Proving the ground-state spin of a seven-site cluster with 13 bonds as the repulsion varies

The seven sites have one orbital each, and the 13 bonds are 1–2–3–4–5–6, 1–3, 1–5, 1–7, 2–5, 2–7, 3–6, 3–7 and 4–6. The Hamiltonian is H = −t Σ hᵢⱼ + U Σ nᵢ↑nᵢ↓ + V Σ (nᵢ − 1)(nⱼ − 1), where hᵢⱼ = Σσ (c†ᵢσ cⱼσ + h.c.) hops along a bond. Here t = −1 and V = 3 on the bonds, so energies are in units of |t|.

E(S) is the finite model's lowest energy with six electrons and total spin S. Which spin is lowest at each point of 12 ≤ U ≤ 24?

Lower bounds are rounded down, intervals where the spin is proved are rounded inwards, and those that contain a crossing outwards. Percentages come from the printed intervals.

The one-electron levels are −2.379, −1.193, −1 (twice), 0.245, 1.507 and 3.819, so six free electrons leave an open shell, with two in the two orbitals at −1. Values on a grid prove nothing in between, but each E is a minimum of functions linear in U, and so is concave. It therefore lies above the chord through any two lower bounds, between their points, and below the straight line ⟨H(U)⟩ of any one trial state, whose slope is that state's number of doubly occupied sites. The lower bounds below come from verified Cholesky factorizations (the numbers of multiplets are 490 for S = 0 and 588 for S = 1; 1.2 s in all), and the lines from the lowest state at each point, rounded upwards.

U | E(0) ≥ | line above E(0) | E(1) ≥ | line above E(1) | other spins ≥
12 | −4.9534 | −7.2087 + 0.188U | −4.9090 | −7.2433 + 0.1946U | −4.5558
14 | −4.6436 | −6.4221 + 0.1271U | −4.5884 | −6.424 + 0.1312U | −4.3405
16 | −4.4295 | −5.8686 + 0.09U | −4.3689 | −5.8277 + 0.0912U | −4.2036
20 | −4.1589 | −5.1725 + 0.0507U | −4.1392 | −4.8781 + 0.037U | −4.0462
22 | −4.0690 | −4.9454 + 0.0399U | −4.0740 | −4.708 + 0.0289U | −3.9984
24 | −3.9975 | −4.7671 + 0.0321U | −4.0223 | −4.5772 + 0.0232U | −3.9622

The lines above E(0) from U = 16 and 20 meet at U ≈ 17.712, at a height of −4.2745. The nearest rival chord, under E(1), is at −4.2706 there and clears both ends too, so S = 0 on that whole interval. Between U = 14 and 12, the chord under E(1) minus the line −6.4221 + 0.1271U above E(0) goes from 0.0543 to −0.0121, which gives S = 0 from 14 down to 12.365. Between U = 22 and 20, the chord under E(0) minus the line −4.708 + 0.0289U above E(1) goes from 0.0032 to −0.0289, which gives S = 1 from 22 down to 21.81. The points were chosen one at a time, each near the middle of a long stretch that was still open. Using every interval's chords and the lines from its two ends, they decide this much:

point added | proved | share of the range left open
12 and 24 | S = 0 on (12, 12.38); S = 1 on (23.6, 24) | 94%
16 | S = 0 on (12, 12.82) and (14.68, 17.27); S = 1 on (23.26, 24) | 65%
20 | S = 0 on (12, 12.82) and (14.68, 20.89); S = 1 on (22.67, 24) | 30%
14 | S = 0 on (12, 20.89); S = 1 on (22.67, 24) | 15%
22 | S = 0 on (12, 21.12); S = 1 on (21.81, 24) | 5.8%

The singlet and the triplet cross somewhere in 21.12 ≤ U ≤ 21.81. At U = 22 their lines' slopes are 0.0399 and 0.0289, so raising U favours the triplet.